Ground-state energy of soft matter in 4 dimensions with the flat-topped repulsion exp(−r⁶)

Identical classical particles lie in 4 dimensions at mean density 1, with the pair energy v(r) = exp(−r⁶). They may coincide. Bound e₀, the infimum of the energy per particle e over all periodic configurations, with any cell and any number of particles in it.

Bounds are rounded outwards (lower ones down, upper ones up). Unless stated otherwise, gaps come from the printed bounds, and shares of the gap are rounded so that they add up.

Poisson summation gives, for any smooth and rapidly falling radial h,
e = [ĥ(0) − h(0)]/2 + ½ Σ n (v − h)(r) + ½ Σ m ĥ(k),
where n is the mean number of partners at distance r, m ≥ 0 is the Bragg intensity at |k| > 0 (1 for each reciprocal vector of a lattice), and transforms use exp(−2πik·x). The first term is Cohn and Kumar's bound if h ≤ v and ĥ ≥ 0. Numerically v̂(0) = 4.455, and v̂ dips to −0.15 at k = 1.01, so h = v isn't allowed. The D₄ crystal has its first Bragg shell at 1.189, and putting that at the dip would take (1.189/1.01)⁴ = 1.9 particles per site.

The best trial crystal from a wider scan, and four of its rivals, with each pair on a site costing v(0) = 1. Both v and e use the unrounded r, and e covers all shells, with the tail bounded.
crystal | per site | first three r (n) on other sites | v(r) | e, at most
D₄ | 2 | 1.414 (48), 2 (48), 2.449 (192) | 0.000335, <10⁻¹², <10⁻¹² | 0.509
A₄ | 2 | 1.375 (40), 1.945 (60), 2.382 (120) | 0.00115, <10⁻¹², <10⁻¹² | 0.524
A₄* | 2 | 1.301 (20), 1.593 (40), 2.057 (40) | 0.00789, 8.0×10⁻⁸, <10⁻¹² | 0.579
D₄ | 1 | 1.189 (24), 1.682 (24), 2.06 (96) | 0.0591, 1.5×10⁻¹⁰, <10⁻¹² | 0.710
A₄ | 1 | 1.156 (20), 1.636 (30), 2.003 (60) | 0.0914, 4.9×10⁻⁹, <10⁻¹² | 0.914
Thick alternating slabs of two crystals do better: D₄ with 2 per site (volume 0.81 per particle, e ≤ 0.571) and D₄ with 1 per site (volume 1.32 per particle, e ≤ 0.165). The lever rule gives them 32/51 and 19/51 of the particles, so e₀ ≤ 0.420.

A certificate of degree 3. With x = 0.8πr² and y = πk²/0.8, the transform takes x, x², x³ times e⁻ˣ to 2 − y, 6 − 6y + y², 24 − 36y + 12y² − y³ times 0.8^(−2) e⁻ʸ. So
h = (0.996 + 0.126x + 0.0967x² − 0.0359x³) e⁻ˣ has
ĥ = 0.8^(−2) (0.9666 + 0.5862y − 0.3341y² + 0.0359y³) e⁻ʸ.
Interval arithmetic proves h ≤ v and ĥ ≥ 0. It's nearly tight at r = 0 (v = 1.000, h = 0.9960), r = 1.32 (v = 0.005043, h = 0.004856) and k = 1.15 (ĥ = 0.00025). With ĥ(0) = 1.5103 it gives e₀ ≥ 0.25.

Higher degrees, verified in the same way, with the best of five widths. Gaps are relative to the upper bound. The shells (uncertified) are the first with a weight over 0.001 in the relaxed optimum, the cheapest n, m ≥ 0 that obey Poisson's formula to that degree. No configuration need have them.
degree | x/πr² | r (n) | k (m) | lower bound | gap | seconds (for that width)
3 | 0.8 | 0 (0.32), 1.318 (40.7) | 1.15 (31.3) | 0.265 | 37% | 0.04
7 | 0.8 | 0 (0.41), 1.316 (38.1), 2.116 (144) | 1.107 (26.9), 1.78 (103) | 0.312 | 26% | 0.05
15 | 0.8 | 0 (0.43), 1.316 (37.7), 2.069 (110) | 1.102 (26.5), 1.732 (77.2) | 0.318 | 24% | 0.08
27 | 0.8 | 0 (0.43), 1.316 (37.7), 2.067 (108) | 1.101 (26.4), 1.729 (75.8) | 0.318 | 24% | 0.1
41 | 1.5 | 0 (0.43), 1.316 (37.7), 2.066 (108) | 1.101 (26.4), 1.73 (75.7) | 0.318 | 24% | 0.2
So 0.318 ≤ e₀ ≤ 0.420.

The gap, from unrounded values, shell by shell in the best trial state (within a slab, m is multiplied by its density):
crystal, per site | shell | n or m | share of gap
D₄, 2 | r = 0 | 1 | under 0.1%
D₄, 2 | r = 1.342 | 48 | 6.6%
D₄, 2 | k = 1.054 | 29.6 | 9.7%
D₄, 2 | k = 1.491 | 29.6 | 12.8%
D₄, 1 | r = 1.275 | 24 | 8.1%
D₄, 1 | r = 1.803 | 24 | 5.4%
D₄, 1 | k = 1.109 | 18.2 | 0.1%
D₄, 1 | k = 1.569 | 18.2 | 1.7%
The density difference between the slabs, which is intensity near k = 0, supplies 46.4%. Farther shells supply 9.2%.

The last h also proves e₀ ≥ 0.818ρ − 0.5 at every density ρ. If no two particles are closer than r₀, h ≤ v is only needed beyond it, and degree 41 gives e ≥ 0.338 for r₀ = 0.2, e ≥ 0.364 for r₀ = 0.3 and e ≥ 0.450 for r₀ = 0.5. So no configuration that keeps all particles 0.5 apart can reach e₀.